Sobolev-type inequalities for a cubic-plus-quartic potential on the line

(a) A particle on the line has H = −d²/dx² + V with V = x⁴/2 + |x|³/2 (ħ²/2m = 1). E₀ is its lowest energy among odd states. Bound E₀ from below by integrals over the classically allowed region.
(b) As in (a), with V = x⁴/2 + 4|x|³.
(c) As in (a), with V = x⁴/2 + 9|x|³.

Bounds are rounded outwards (lower ones down, upper ones up), and integrals are rounded up. Gaps and percentages come from the rounded numbers as printed.

(a) Writing ψ = xf(|x|) makes f a radial function in 3 dimensions, with ∇²f = f″ + 2f′/x and weight x². Below, x stands for |x|.

On the line, a well −v binds with energy at most κ², where κ^(2p − 1) = Cₚ∫vᵖ, C₁ = 1/2, C₂ = 3/16 and C₃ = 5/36 (Keller's sharp form of Sobolev's inequality). In the variable ln x, H ≥ μ says that the well x²(μ − V) binds with κ ≤ 1/2. V increases, so for μ = V(R) it is enough that Cₚ∫x^(2p − 1)(μ − V)ᵖ dx over (0, R) is at most (1/2)^(2p − 1).

With x = Rs, μ − V = a(1 − s⁴) + b(1 − s³), where a = R⁴/2 and b = R³/2. Let Iₚ = ∫x^(2p − 1)(μ − V)ᵖ over (0, R).

I₁ = R²(a/3 + 3b/10) = R⁶/6 + 3R⁵/20. At R = 1.2, with each term rounded up, that is at most 0.4977 + 0.3733 = 0.871, within the allowed 1, so E₀ ≥ (1/2)·1.2⁴ + (1/2)·1.2³ = 1188/625 > 1.90.

I₂ = R⁴(a²/12 + 45ab/308 + 9b²/140) = R¹²/48 + 45R¹¹/1232 + 9R¹⁰/560. At R = 1.2, with each term rounded up, that is at most 0.1858 + 0.2714 + 0.0996 = 0.5568, within the allowed 2/3, so E₀ ≥ (1/2)·1.2⁴ + (1/2)·1.2³ = 1188/625 > 1.90.

I₃ = R⁶(8a³/315 + 1532a²b/23205 + 179ab²/3120 + b³/60) = R¹⁸/315 + 383R¹⁷/46410 + 179R¹⁶/24960 + R¹⁵/480. At R = 1.15, with each term rounded up, that is at most 0.0393 + 0.0889 + 0.0672 + 0.017 = 0.2124, within the allowed 9/40, so E₀ ≥ (1/2)·1.15⁴ + (1/2)·1.15³ > 1.63.

Upper bound. The mean energy of any trial state is at least E₀. The state f = e^(−a²x²/2) has ⟨xⁿ⁺²⟩/⟨xⁿ⟩ = (n + 3)/(2a²) and ⟨x⟩ = 2/(√π·a), and kinetic energy 3a²/2. So ⟨H⟩ = 3a²/2 + 15/(8a⁴) + 2/(√π·a³), which has a minimum near a = 1.26, and a = 5/4 gives E₀ ≤ 75/32 + 96/125 + 128/(125√π) < 3.69.

So 1.90 ≤ E₀ ≤ 3.69, a gap of 49% of the height above the bottom of the well. Numerically (uncertified) E₀ ≈ 3.658. On the same scale the lower bounds 1.90, 1.90 and 1.63 miss it by 48%, 48% and 55%, and the upper by 0.87%.

(b) With x = Rs, μ − V = a(1 − s⁴) + b(1 − s³), where a = R⁴/2 and b = 4R³.

I₁ = R²(a/3 + 3b/10) = R⁶/6 + 6R⁵/5. At R = 0.94, with each term rounded up, that is at most 0.115 + 0.8807 = 0.9957, within the allowed 1, so E₀ ≥ (1/2)·0.94⁴ + 4·0.94³ > 3.71.

I₂ = R⁴(a²/12 + 45ab/308 + 9b²/140) = R¹²/48 + 45R¹¹/154 + 36R¹⁰/35. At R = 0.93, with each term rounded up, that is at most 0.0088 + 0.1316 + 0.4979 = 0.6383, within the allowed 2/3, so E₀ ≥ (1/2)·0.93⁴ + 4·0.93³ > 3.59.

I₃ = R⁶(8a³/315 + 1532a²b/23205 + 179ab²/3120 + b³/60) = R¹⁸/315 + 1532R¹⁷/23205 + 179R¹⁶/390 + 16R¹⁵/15. At R = 0.85, with each term rounded up, that is at most 0.0002 + 0.0042 + 0.0341 + 0.0932 = 0.1317, within the allowed 9/40, so E₀ ≥ (1/2)·0.85⁴ + 4·0.85³ > 2.71.

Upper bound. The state f = e^(−a²x²/2) has ⟨xⁿ⁺²⟩/⟨xⁿ⟩ = (n + 3)/(2a²) and ⟨x⟩ = 2/(√π·a), and kinetic energy 3a²/2. So ⟨H⟩ = 3a²/2 + 15/(8a⁴) + 16/(√π·a³), which has a minimum near a = 1.60, and a = 8/5 gives E₀ ≤ 96/25 + 9375/32768 + 125/(32√π) < 6.33.

So 3.71 ≤ E₀ ≤ 6.33, a gap of 42% of the height above the bottom of the well. Numerically (uncertified) E₀ ≈ 6.303. On the same scale the lower bounds 3.71, 3.59 and 2.71 miss it by 41%, 43% and 57%, and the upper by 0.43%.

(c) With x = Rs, μ − V = a(1 − s⁴) + b(1 − s³), where a = R⁴/2 and b = 9R³.

I₁ = R²(a/3 + 3b/10) = R⁶/6 + 27R⁵/10. At R = 0.8, with each term rounded up, that is at most 0.0437 + 0.8848 = 0.9285, within the allowed 1, so E₀ ≥ (1/2)·0.8⁴ + 9·0.8³ = 3008/625 > 4.812.

I₂ = R⁴(a²/12 + 45ab/308 + 9b²/140) = R¹²/48 + 405R¹¹/616 + 729R¹⁰/140. At R = 0.8, with each term rounded up, that is at most 0.0015 + 0.0565 + 0.5592 = 0.6172, within the allowed 2/3, so E₀ ≥ (1/2)·0.8⁴ + 9·0.8³ = 3008/625 > 4.812.

I₃ = R⁶(8a³/315 + 1532a²b/23205 + 179ab²/3120 + b³/60) = R¹⁸/315 + 1149R¹⁷/7735 + 4833R¹⁶/2080 + 243R¹⁵/20. At R = 0.75, with each term rounded up, that is at most 0.0001 + 0.0012 + 0.0233 + 0.1624 = 0.187, within the allowed 9/40, so E₀ ≥ (1/2)·0.75⁴ + 9·0.75³ = 2025/512 > 3.955.

Upper bound. The state f = e^(−a²x²/2) has ⟨xⁿ⁺²⟩/⟨xⁿ⟩ = (n + 3)/(2a²) and ⟨x⟩ = 2/(√π·a), and kinetic energy 3a²/2. So ⟨H⟩ = 3a²/2 + 15/(8a⁴) + 36/(√π·a³), which has a minimum near a = 1.85, and a = 9/5 gives E₀ ≤ 243/50 + 3125/17496 + 500/(81√π) < 8.522.

So 4.812 ≤ E₀ ≤ 8.522, a gap of 44% of the height above the bottom of the well. Numerically (uncertified) E₀ ≈ 8.4701. On the same scale the lower bounds 4.812, 4.812 and 3.955 miss it by 43%, 43% and 53%, and the upper by 0.61%.